Envelope bounds from Coulomb and oscillator tangents

A particle in three dimensions has H = −∇² + V with V = 8r² − 4/√r − 1/(2r) (ħ²/2m = 1). E(n, ℓ) is the level with n radial nodes and angular momentum ℓ. Enclose E(0, 8), E(1, 2) and E(2, 1).

Bounds are rounded outwards (lower ones down, upper ones up). Percentage gaps come from the rounded numbers as printed.

Here V′ = 16r + 2/r^(3/2) + 1/(2r²), and
  (r²V′)′ = 1/√r + 48r² ≥ 0
  (V′/r)′ = −3/(2r⁴) − 5/r^(7/2) ≤ 0
So V is convex in −1/r and concave in r². It lies above each tangent A − Z/r, with levels A − Z²/(2n + 2ℓ + 2)², and below each tangent B + ω²r², with levels B + ω(4n + 2ℓ + 3).

E(0, 8). The best Coulomb contact solves r³V′ = 162, near r = 1.77. At r = 16/9, Z = r²V′ = 135689/1458 and A = V + rV′ = 4015/54, so E ≥ 4015/54 − (135689/26244)² > 47.6. For the oscillator r³V′ = 361/2 near 1.82. At r = 16/9, ω² = V′/(2r) = 135689/16384 and B = V − rV′/2 = −267/64, so E ≤ −267/64 + 19√(135689/16384) < 50.6.

E(1, 2). The best Coulomb contact solves r³V′ = 32, near r = 1.16. At r = 121/100, Z = r²V′ = 1940311/62500 and A = V + rV′ = 458153/13750, so E ≥ 458153/13750 − (1940311/500000)² > 18.2. For the oscillator r³V′ = 121/2 near 1.37. At r = 36/25, ω² = V′/(2r) = 1583617/186624 and B = V − rV′/2 = −75/16, so E ≤ −75/16 + 11√(1583617/186624) < 27.4.

E(2, 1). The best Coulomb contact solves r³V′ = 32, near r = 1.16. At r = 121/100, Z = r²V′ = 1940311/62500 and A = V + rV′ = 458153/13750, so E ≥ 458153/13750 − (1940311/500000)² > 18.2. For the oscillator r³V′ = 169/2 near 1.50. At r = 25/16, ω² = V′/(2r) = 131144/15625 and B = V − rV′/2 = −112/25, so E ≤ −112/25 + 13√(131144/15625) < 33.2.

The bounds, and their gap as a share of the state's kinetic energy, are
level | lower | upper | numerical (uncertified) | kinetic energy (uncertified) | gap
E(0, 8) | 47.6 | 50.6 | 50.44 | 27.3 | 11%
E(1, 2) | 18.2 | 27.4 | 26.85 | 16.2 | 57%
E(2, 1) | 18.2 | 33.2 | 32.35 | 19.0 | 79%